A Delsarte–Yudin test of the mirrors of the reflection group G(3, 3, 3) as a ground state of 1/r⁴ on ℂP²

N = 9 pure states of a system with 3 levels act as classical particles. Unit vectors x and y have the distance r = √(1 − |⟨x,y⟩|²). The energy E sums 1/r⁴ over all 36 pairs, and E₀ is its minimum. The candidate is the states (|i⟩ − ω|j⟩)/√2 with i < j and ω³ = 1.

Bounds are rounded outwards (lower ones down, upper ones up).

On the same two levels, the other phases give |1 + ω|²/4 = 1/4, 1/4. The 6 states that share one level give 1/4.

With t = |⟨x,y⟩|², a pair has f(t) = 1/(1 − t)². The zonal polynomials of ℂP² are P₁ = (3t − 1)/2, P₂ = (10t² − 8t + 1)/3, P₃ = (35t³ − 45t² + 15t − 1)/4, … Decimals are calculated from unrounded values, and then rounded.
t | partners n | f | P₁ | P₂ | P₃
1/4 | 8 | 16/9 | −1/8 | −1/8 | 31/256
So E/N = ½ Σ n f = 64/9. The candidate's structure factors S_k = 1 + Σ n P_k are S₁ = 0, S₂ = 0, S₃ = 63/32, so it's a 2-design. Any configuration's S_k are sums of squares, and for h = Σ c_k P_k,
2E/N = 9c₀ − h(1) + Σ n (f − h) + Σ_(k≥1) c_k S_k.
A bound needs h ≤ f and c₁, c₂, … ≥ 0.

Equality needs h to touch f at the candidate's value of t, tangentially. That takes degree 1, which the design's strength covers. At t = 1/4, f = 16/9 and f′ = 128/27, so the tangent is h = 176/81 + (256/81) P₁. The slack f − h = (16/27)(t − 1/4)²(11 − 8t)/(1 − t)² is nonnegative on [0, 1).

Hence E₀/N ≥ (9c₀ − h(1))/2 = (9 × 176/81 − 16/3)/2. Both slack sums vanish exactly on the candidate, so it is a ground state, and 7.11111 ≤ E₀/N ≤ 7.11112. Newton's products have no negative coefficient on P₁, P₂, …, so the proof works for every f with nonnegative derivatives: the candidate is universally optimal in Cohn and Kumar's sense.